Ground state of a quantum graph with three independent loops and five Dirichlet ends

The wires are AB, AE, AH, BC, BD, BE, CF, DJ, FG, FH, GI, GJ, CO, DO, EO, HO, JO of length 1. On each, the Hamiltonian is −d²/dx². At an end marked O, ψ = 0. At the vertices A to J, ψ is continuous and its outgoing slopes add up to zero. Bound the lowest level λ₁.

Bounds are rounded outwards (lower ones down, upper ones up), and the tabulated energies are rounded up. Gaps come from the printed bounds.

The total length is 17, and cutting GI would isolate a part from O, so rearrangement onto an interval with one free end gives λ₁ ≥ π²/1156 ≥ 0.00853.

The torsion function w solves −w″ = 1. Its vertex values, named after the vertices, obey Σ(own − neighbour's)/ℓ = Σℓ/2, summed over a vertex's wires, of lengths ℓ:

6A − 2B − 2E − 2H = 3
−A + 4B − C − D − E = 2
−2B + 6C − 2F = 3
−2B + 6D − 2J = 3
−2A − 2B + 6E = 3
−2C + 6F − 2G − 2H = 3
−2F + 6G − 2I − 2J = 3
−2A − 2F + 6H = 3
−2G + 2I = 1
−2D − 2G + 6J = 3

So (A, B, C, D, E, F, G, H, I, J) = (2481, 2403, 2038, 1780, 1965, 2700, 2987, 2064, 3324, 1926)/674.

wire | ℓ | w, with x from the first end | maximum | ∫w | ∫w²
AB | 1 | 2481/674 + 259x/674 − x²/2 | 3.755 at x = 259/674 | 3.7065 | 13.740
AE | 1 | 2481/674 − 179x/674 − x²/2 | 3.681 at A | 3.3816 | 11.485
AH | 1 | 2481/674 − 40x/337 − x²/2 | 3.681 at A | 3.4550 | 11.970
BC | 1 | 2403/674 − 14x/337 − x²/2 | 3.565 at B | 3.3778 | 11.436
BD | 1 | 2403/674 − 143x/337 − x²/2 | 3.565 at B | 3.1864 | 10.226
BE | 1 | 2403/674 − 101x/674 − x²/2 | 3.565 at B | 3.3237 | 11.083
CF | 1 | 1019/337 + 999x/674 − x²/2 | 4.006 at F | 3.5982 | 13.029
DJ | 1 | 890/337 + 483x/674 − x²/2 | 2.898 at x = 483/674 | 2.8326 | 8.029
FG | 1 | 1350/337 + 312x/337 − x²/2 | 4.435 at x = 312/337 | 4.3022 | 18.525
FH | 1 | 1350/337 − 299x/674 − x²/2 | 4.006 at F | 3.6175 | 13.162
GI | 1 | 2987/674 + x − x²/2 | 4.932 at I | 4.7651 | 22.728
GJ | 1 | 2987/674 − 362x/337 − x²/2 | 4.432 at G | 3.7280 | 14.106
CO | 1 | 1019/337 − 1701x/674 − x²/2 | 3.024 at C | 1.5952 | 3.308
DO | 1 | 890/337 − 1443x/674 − x²/2 | 2.641 at D | 1.4038 | 2.553
EO | 1 | 1965/674 − 814x/337 − x²/2 | 2.915 at E | 1.5410 | 3.085
HO | 1 | 1032/337 − 1727x/674 − x²/2 | 3.062 at H | 1.6145 | 3.389
JO | 1 | 963/337 − 1589x/674 − x²/2 | 2.858 at J | 1.5121 | 2.968

For a positive function, the least value of −w″/w is a lower bound (Barta), so λ₁ ≥ 1/max w ≥ 0.2027. As a trial state, w gives λ₁ ≤ ∫w/∫w² ≈ 50.941/174.82, at most 0.2914.

Grounding one more vertex (ψ = 0 there) gives a lowest level of at most λ₂. The new torsion function peaks at 4.084 for A, 147/38 for B, 3.784 for C, 3.998 for D, 4.386 for E, 2.5975 for F, 3.013 for G, 42/11 for H, 3.367 for I and 3.193 for J. With F grounded it has A = 987/398, B = 981/398, C = 263/199, D = 380/199, E = 855/398, G = 749/398, H = 264/199, I = 474/199, J = 351/199 and peaks on AB, so Barta gives λ₂ ≥ 0.384.

The energy of w is 50.941/174.82 ≈ 0.29139, and its variance is 17/174.82 − 0.29139² ≈ 0.012335. Temple's bound is 0.29139 − 0.012335/(0.384 − 0.29139), so λ₁ ≥ 0.1581, no better than Barta's 0.2027. Each further step solves −v″ = w and replaces w by v. The table gives its energy and variance, and Temple's bound both with λ₂ ≥ 0.384 and with λ₂ ≥ 0.647, which an exact count of levels proves.

step | upper | variance | lower, with 0.384 | with 0.647 | smaller gap/upper | time so far
1 | 0.2914 | 0.012335 | 0.1581 | 0.2567 | 12% | <1 ms
2 | 0.28727 | 0.00024 | 0.28478 | 0.28660 | 0.23% | 3 ms
3 | 0.28684 | 3.7×10⁻⁵ | 0.28645 | 0.28673 | 0.038% | 5 ms
4 | 0.286755 | 6.9×10⁻⁶ | 0.286684 | 0.286735 | 0.0070% | 7 ms